Lower bounds from smaller clusters, for charges (−2, −2, +3, +2, −1) of masses (2, 2, 1, 1, 1)

Five point charges move in continuous three-dimensional space, with H = Σ pᵢ²/2mᵢ + Σᵢ<ⱼ qᵢqⱼ/rᵢⱼ and ħ = 1. Particles 1 to 5 have charges −2, −2, +3, +2, −1 and masses 2, 2, 1, 1, 1. E is the bottom of the spectrum, at zero total momentum, with identical particles symmetric in space. Labels such as 13 name groups of particles. Bound E by splitting H.

Bounds are rounded outwards (lower ones down, upper ones up). Gaps, and percentages of them, come from the printed numbers.

If H is split into pieces, E is at least the sum of their ground energies. An attraction −g/r with kinetic energy νk²/2, where the momentum k is conjugate to the separation, has the ground energy −g²/(2ν). An isolated pair has ν = 1/mᵢ + 1/mⱼ:
attracting pairs | g | ν | energy alone
13, 23 | 6 | 1.5 | −12
14, 24 | 4 | 1.5 | −16/3
35 | 3 | 2 | −2.25
45 | 2 | 2 | −1

Drop the repulsions (12, 15, 25, 34) and divide each particle's kinetic energy equally among its attractions. Rounded down, the pairs get ν₁₃ = ν₁₄ = ν₂₃ = ν₂₄ = 7/12; ν₃₅ = ν₄₅ = 5/6, so E ≥ −½[2 × 36/(7/12) + 2 × 16/(7/12) + 9/(5/6) + 4/(5/6)] ≥ −96.943. Better, particle 1 gives 0.8 to 13 and 0.2 to 14; 2 gives 0.8 to 23 and 0.2 to 24; 3 gives 0.5 to 13 and 0.5 to 23; 4 gives 0.5 to 14 and 0.5 to 24; 5 gives 0.6 to 35 and 0.4 to 45. Then ν₁₃ = ν₂₃ = 0.9; ν₁₄ = ν₂₄ = ν₃₅ = 0.6; ν₄₅ = 0.4, and E ≥ −½[2 × 36/0.9 + 2 × 16/0.6 + 9/0.6 + 4/0.4] ≥ −79.167.

At zero total momentum p₁ can be eliminated, and any combination Σcₙpₙ with cⱼ − cᵢ = 1 (and c₁ = 0) is conjugate to the separation of i and j. A semidefinite program picks
k₁₃ = 0.555p₂ + p₃ + 0.375p₄ + 0.486p₅, ν₁₃ = 1.158
k₁₄ = 0.396p₂ + 0.268p₃ + p₄ + 0.394p₅, ν₁₄ = 0.913
k₂₃ = −0.555p₂ + 0.445p₃ − 0.18p₄ − 0.069p₅, ν₂₃ = 1.158
k₂₄ = −0.396p₂ − 0.128p₃ + 0.604p₄ − 0.002p₅, ν₂₄ = 0.913
k₃₅ = −0.17p₃ + 0.059p₄ + 0.83p₅, ν₃₅ = 1.005
k₄₅ = 0.034p₃ − 0.258p₄ + 0.742p₅, ν₄₅ = 0.699
To three decimals, Σνk² is p₂² + 1.498p₃² + 1.496p₄² + 1.498p₅² + p₂·p₃ + p₂·p₄ + p₂·p₅ + 0.999p₃·p₄ + 0.999p₃·p₅ + 0.999p₄·p₅, and twice the kinetic energy is p₂² + 1.5p₃² + 1.5p₄² + 1.5p₅² + p₂·p₃ + p₂·p₄ + p₂·p₅ + p₃·p₄ + p₃·p₅ + p₄·p₅. Unrounded, the latter minus the former is positive semidefinite. So E ≥ −½[2 × 36/1.158 + 2 × 16/0.913 + 9/1.005 + 4/0.699] ≥ −55.952.

A triple can also keep part of a repulsion. Each takes a positive part of the kinetic form, which fixes its three ν (rounded here, with their shares of the isolated values; the rest of each is spent in triples that lack that pair). Its energy is at least inf (hφ)/φ for its Hamiltonian h and any φ > 0 (Barta). Here log φ is a polynomial of 255 terms in compactified distances, and Bernstein expansions verify the infimum. With optimized shares:
134 (and likewise 234): potential −2.34/r₁₃ − 2.8/r₁₄ + 3/r₃₄, with ν₁₃ = 0.5442 (36%), ν₁₄ = 0.7792 (52%), ν₃₄ = 0.1115 (5.6%). Its pair 14 alone would have −5.031, and the triple is above −5.0828.
123: potential −2.94/r₁₃ − 2.94/r₂₃ + 3.48/r₁₂, with ν₁₃ = 0.6990 (47%), ν₂₃ = 0.6990 (47%), ν₁₂ = 0.0341 (3.4%). Its pair 13 alone would have −6.183, and the triple is above −6.2281.
135 (and likewise 235): potential −0.72/r₁₃ − 1.485/r₃₅ + 1.14/r₁₅, with ν₁₃ = 0.1881 (13%), ν₃₅ = 0.6855 (34%), ν₁₅ = 0.2652 (18%). Its pair 35 alone would have −1.608, and the triple is above −1.6217.
124: potential −0.6/r₁₄ − 0.6/r₂₄ + 0.52/r₁₂, with ν₁₄ = 0.2420 (16%), ν₂₄ = 0.2420 (16%), ν₁₂ = 0.0030 (0.30%). Its pair 14 alone would have −0.7438, and the triple is above −0.9752.
145 (and likewise 245): potential −0.6/r₁₄ − 0.99/r₄₅ + 0.86/r₁₅, with ν₁₄ = 0.2158 (14%), ν₄₅ = 0.5184 (26%), ν₁₅ = 0.1019 (6.8%). Its pair 45 alone would have −0.9453, and the triple is above −0.9520.
345: potential −0.03/r₃₅ − 0.02/r₄₅, with ν₃₅ = 0.02846 (1.4%), ν₄₅ = 0.02818 (1.4%), ν₃₄ = 0.00111 (0.056%). Its pair 35 alone would have −0.0158, and the triple is above −0.0357.
So E ≥ −2 × 5.0828 − 6.2281 − 2 × 1.6217 − 0.9752 − 2 × 0.9520 − 0.0357 ≥ −22.552.

From above, 300 correlated Gaussians give E ≤ −19.000, in ball arithmetic. Relative to that energy:
pieces | E ≥ | gap | seconds
pairs, equal shares | −96.943 | 410% | –
pairs, tuned shares | −79.167 | 317% | –
pairs, mixed momenta | −55.952 | 194% | 0.05
triples | −22.552 | 19% | 150
Thus −22.552 ≤ E ≤ −19.000, from the row for triples. Triples close 90% of the gap that pairs leave.

The rest is uncertified. The triples' own trial energies add up to −22.359, so up to about 5.4% of their gap comes from bounding them, and the rest from the splitting. With the repulsions dropped, the best triples would give about −54.0. In the Gaussian state the repulsion is 7.60 (12), 2.93 (15, 25) and 8.52 (34), or 52% of the pairs' gap of 36.952. Each triple's mean in that state exceeds its bound. The last column is the loss, relative to |E|, of the best splitting without that triple and its copies.
triple | mean | excess, over all copies | loss without it
134 (×2) | −4.4082 | 1.3492 | 54%
123 | −5.4848 | 0.7433 | 40%
135 (×2) | −1.3272 | 0.5890 | 11%
124 | −0.6300 | 0.3452 | 1.4%
145 (×2) | −0.6944 | 0.5152 | 6.2%
345 | −0.0262 | 0.0095 | under 0.5%

The relaxations' optimal ⟨1/r⟩, beside the Gaussian state's:
pairs | coupling | pairs' optimum | triples' optimum | Gaussians
12 | +4 | dropped | 1.3 | 1.90
13, 23 | −6 | 5.18 | 2.9 | 3.15
14, 24 | −4 | 4.38 | 2.2 | 1.92
15, 25 | +2 | dropped | 0.73 | 0.732
34 | +6 | dropped | 0.97 | 1.42
35 | −3 | 2.99 | 1.3 | 0.766
45 | −2 | 2.86 | 1.2 | 0.776